A particle in a floor plan of 15 rectangles

· · · A B C ·
· D E F G · ·
H I J K L M N
· · · · O · ·

The columns are 2, 1, 1, 2, 1, 1 and 1 wide, and the rows, from the top, 4, 3, 2 and 4 high. Bound the lowest eigenvalue λ of the continuum −∇² in the lettered region, with ψ = 0 on its walls. Which shared edges matter most to the lower bound?

Bounds are rounded outwards (lower ones down, upper ones up). Gaps and losses come from the printed bounds.

Enlarging the region lowers λ, so the enclosing 9×13 box gives λ ≥ π²(1/81 + 1/169) ≥ 0.1802. Rounding it into a disc of the same area 53 also lowers it (Faber–Krahn), so λ ≥ 2.4048²π/53 ≥ 0.3427. Along a wall-to-wall chord of length ℓ, the kinetic energy is at least π²/ℓ² per unit probability. Summed over the axis-parallel chords through a point, 1/ℓ² is 1/169 + 1/81 = 250/13689 in L; 1/81 + 1/81 = 2/81 in K; 1/169 + 1/25 = 194/4225 in G; 1/81 + 1/25 = 106/2025 in F, I and J; 1/169 + 1/16 = 185/2704 in B; 1/81 + 1/16 = 97/1296 in A; and no less in C, D, E, H, M, N and O. So λ ≥ 250π²/13689 ≥ 0.1802.

The inscribed 5×5 rectangle DEFGIJKL gives λ ≤ 2π²/25 ≤ 0.7896. A better trial state mixes the normalized ground states of three rectangles, each extended by zero: u₁ on DEFGIJKL (5×5, level 0.7896), u₂ on ABFGKL (3×9, level 1.219) and u₃ on HIJKLMN (9×2, level 2.590). Where they overlap, (∫uᵢuⱼ, ∫∇uᵢ·∇uⱼ) is (0.495, 0.256) for u₁u₂; (0.402, 0.208) for u₁u₃; (0.136, 0.0333) for u₂u₃. These are rounded to the safe side, and ψ = 10u₁ + 3u₂ + u₃ has ∫ψ² ≥ 148.556 and ∫|∇ψ|² ≤ 112.2408, so λ ≤ 0.7556.

Hersch's method gives each shared edge its own number p, and adds p∫ψ² over that edge to the energy on one side and −p∫ψ² on the other, which changes nothing in total. Each rectangle then separates into intervals with these Robin coefficients at their ends (∞ at walls), and λ is at least the lowest rectangle's level. The table gives each interval's two coefficients and its ground state, with rounded constants and coordinates measured within the rectangle, and adds up the exact levels, each rounded down.

rectangle | x ends: ground state | y ends: ground state | level ≥
A | (∞, 0.23): sin(0.909x) | (−0.47, ∞): sinh(0.444(4−y)) | 0.826 − 0.197 = 0.629
B | (−0.23, 0.99): sin(0.650(1−x) + 0.58) | (0.13, ∞): sin(0.461(4−y)) | 0.422 + 0.212 = 0.634
C | (−0.99, ∞): sin(0.173(1−x)) | (∞, ∞): sin(πy/4) | 0.029 + 0.616 = 0.645
D | (∞, −0.87): sin(0.616x) | (−0.04, ∞): sin(0.497(3−y)) | 0.380 + 0.246 = 0.626
E | (0.87, −0.34): sin(0.446x + 0.47) | (0.29, ∞): sin(0.661(3−y)) | 0.198 + 0.437 = 0.635
F | (0.34, 0.75): cos(0.661x − 0.47) | (0.23, 0.47): cos(0.436y − 0.49) | 0.437 + 0.190 = 0.627
G | (−0.75, ∞): sin(0.845(1−x)) | (−0.08, −0.13): cosh(0.273y − 0.30) | 0.713 − 0.075 = 0.638
H | (∞, −1.36): sinh(1.35x) | (∞, ∞): sin(πy/2) | −1.817 + 2.467 = 0.650
I | (1.36, −0.59): sinh(0.161x + 0.12) | (∞, 0.04): sin(0.810y) | −0.026 + 0.656 = 0.630
J | (0.59, −0.12): cos(0.587x − 0.79) | (∞, −0.29): sin(0.538y) | 0.344 + 0.289 = 0.633
K | (0.12, 0.52): cos(0.512x − 0.23) | (∞, −0.23): sin(0.603y) | 0.261 + 0.363 = 0.624
L | (−0.52, 1.36): sin(0.322(1−x) + 0.23) | (3.04, 0.08): sin(0.724y + 0.23) | 0.103 + 0.523 = 0.626
M | (−1.36, 1.54): sinh(1.35(1−x) + 1.4) | (∞, ∞): sin(πy/2) | −1.817 + 2.467 = 0.650
N | (−1.54, ∞): sinh(1.34(1−x)) | (∞, ∞): sin(πy/2) | −1.806 + 2.467 = 0.661
O | (∞, ∞): sin(πx) | (∞, −3.04): sinh(3.04y) | 9.869 − 9.242 = 0.627

Hence λ ≥ 0.624, set by K. Subdividing tightens this. Each row below uses the optimal p on its grid for the lower bound, and Rayleigh–Ritz with piecewise biquadratic functions for the upper one. Graded parts grow as 1:3:5:… from both ends.

parts per side | numbers p | functions | lower | upper | gap/upper | time
1 | 18 | 37 | 0.630 | 0.695 | 9.4% | 6 ms
2 equal | 96 | 193 | 0.651 | 0.686 | 5.1% | 20 ms
4 equal | 432 | 865 | 0.666 | 0.683 | 2.5% | 50 ms
8 equal | 1824 | 3649 | 0.6741 | 0.6810 | 1.0% | 0.1 s
8 graded | 1824 | 3649 | 0.6770 | 0.6804 | 0.50% | 0.3 s
16 graded | 7488 | 14977 | 0.67931 | 0.68025 | 0.14% | 0.8 s

The certificate's 0.624 closes 83% of the gap between Faber–Krahn's 0.3427 and the upper bound 0.68025.

The undivided rectangles give 0.6301 with optimal p. Here one edge at a time is held at p = 0, a plain Neumann cut, and the others are re-optimized.

edge | size of its best p | λ ≥ | loss
F–G | 0.75 | 0.4760 | 0.1541
D–E | 0.87 | 0.5194 | 0.1107
E–F | 0.34 | 0.5347 | 0.0954
B–C | 1.00 | 0.5422 | 0.0879
A–F | 0.47 | 0.5684 | 0.0617
L–M | 1.37 | 0.6040 | 0.0261
F–K | 0.23 | 0.6051 | 0.0250
I–J | 0.59 | 0.6054 | 0.0247
K–L | 0.52 | 0.6065 | 0.0236
H–I | 1.37 | 0.6096 | 0.0205
A–B | 0.24 | 0.6123 | 0.0178
L–O | 3.04 | 0.6177 | 0.0124
E–J | 0.29 | 0.6188 | 0.0113
J–K | 0.12 | 0.6277 | 0.0024

No other edge costs more than the last row. The largest p, 3.04 at L–O, isn't the most needed: its two rectangles hold 2.0% of the best trial state, and those of F–G hold 51%.